The second gap of the optical superlattice −6 cos 2x − 10 cos 4x

An atom on the infinite line has H = −d²/dx² + V with V = −6 cos 2x − 10 cos 4x, of period π, in recoil units. Bound the gap between bands 2 and 3.

Bounds are rounded outwards (lower ones down, upper ones up). Percentages, and bounds on the gap for this V, come from the printed numbers.

V is even, so by Floquet theory gap n lies between the levels aₙ and bₙ that grow out of cos nx and sin nx. Here they are a₂ and b₂, of period π. Adding the amplitudes gives V ≥ v = −16.

a₂ is the second level among 1, cos 2x, cos 4x, …, where
V × 1 = −6 cos 2x − 10 cos 4x
V cos 2x = −3 − 5 cos 2x − 3 cos 4x − 5 cos 6x
V cos 4x = −5 − 3 cos 2x − 3 cos 6x − 5 cos 8x
V cos 6x = −5 cos 2x − 3 cos 4x − 3 cos 8x − 5 cos 10x
Twice the mean of f(H − E)g, for f and g up to cos 6x, is the matrix

  [−2E, −6, −10, 0]
  [−6, −1 − E, −3, −5]
  [−10, −3, 16 − E, −3]
  [0, −5, −3, 36 − E]

At E = 2.886 its pivots in Gaussian elimination (exact in sign) are −5.77, 2.35, 7.18 and −0.0858. As two are negative, min–max gives a₂ < 2.886. On the omitted waves H − E ≥ q² + v − E, where q ≥ 8 is the wave number. So the Schur complement is at least the matrix minus Σ uuᵀ/(q² + v − E), with u each wave's column of couplings. For the lower bound take E = 2.875:

omitted | u | denominator
cos 8x | (0, 0, −5, −3) | 64 − 16 − 2.875 = 45.125
cos 10x | (0, 0, 0, −5) | 100 − 16 − 2.875 = 81.125

The entries that change are
(3, 3): 13.125 − 25/45.125 ≈ 12.5710
(3, 4): −3 − 15/45.125 ≈ −3.3324
(4, 4): 33.125 − 9/45.125 − 25/81.125 ≈ 32.6174

The pivots become −5.75, 2.39, 6.79 and 0.0578. As only one is negative, a₂ ≥ 2.875.

b₂ is the lowest level among sin 2x, sin 4x, sin 6x, …, where
V sin 2x = 5 sin 2x − 3 sin 4x − 5 sin 6x
V sin 4x = −3 sin 2x − 3 sin 6x − 5 sin 8x
V sin 6x = −5 sin 2x − 3 sin 4x − 3 sin 8x − 5 sin 10x
V sin 8x = −5 sin 4x − 3 sin 6x − 3 sin 10x − 5 sin 12x
Up to sin 8x the matrix is

  [9 − E, −3, −5, 0]
  [−3, 16 − E, −3, −5]
  [−5, −3, 36 − E, −3]
  [0, −5, −3, 64 − E]

At E = 6.661 its pivots are 2.34, 5.49, 2.51 and −0.450. As one is negative, b₂ < 6.661. For the lower bound take E = 6.643:

omitted | u | denominator
sin 10x | (0, 0, −5, −3) | 100 − 16 − 6.643 = 77.357
sin 12x | (0, 0, 0, −5) | 144 − 16 − 6.643 = 121.357

The entries that change are
(3, 3): 29.357 − 25/77.357 ≈ 29.03382
(3, 4): −3 − 15/77.357 ≈ −3.19391
(4, 4): 57.357 − 9/77.357 − 25/121.357 ≈ 57.03465

The pivots become 2.36, 5.54, 2.60 and 0.253. As none is negative, b₂ ≥ 6.643.

So 3.757 ≤ b₂ − a₂ ≤ 3.786. With other numbers of waves in each sector:

waves | a₂ | b₂ | uncertainty/gap | time
2 | [−0.1, 3.8] | [5.5, 7.9] | 167% | 3 ms
3 | [2.60, 3.20] | [6.60, 6.77] | 20% | 2 ms
4 | [2.8755, 2.8853] | [6.643, 6.661] | 0.74% | 2 ms
5 | [2.8776, 2.8802] | [6.64615, 6.64672] | 0.084% | 2 ms
6 | [2.878075, 2.878087] | [6.646212, 6.646239] | 0.0010% | 2 ms

The gap therefore lies in [3.768125, 3.768164].

Perturbatively, a₂ − b₂ is about twice the amplitude for scattering from wave number −2 to 2. Keeping only forward steps:
−2 → 0 → 2: (−3)×(−3)/4 ≈ 2.25
−2 → 2: −5
Twice their sum is about −5.50, which is 1.46 times the true value.

Changing one amplitude:

amplitude of cos 4x | a₂ − b₂
10 | [9.62, 9.63]
0 | [2.76, 2.77]
−5 | [−0.328, −0.327]
−10 | [−3.77, −3.76]
−20 | [−10.5, −10.4]
−30 | [−16.0, −15.9]

The change of sign proves that gap 2 closes for some amplitude between −5 and 0.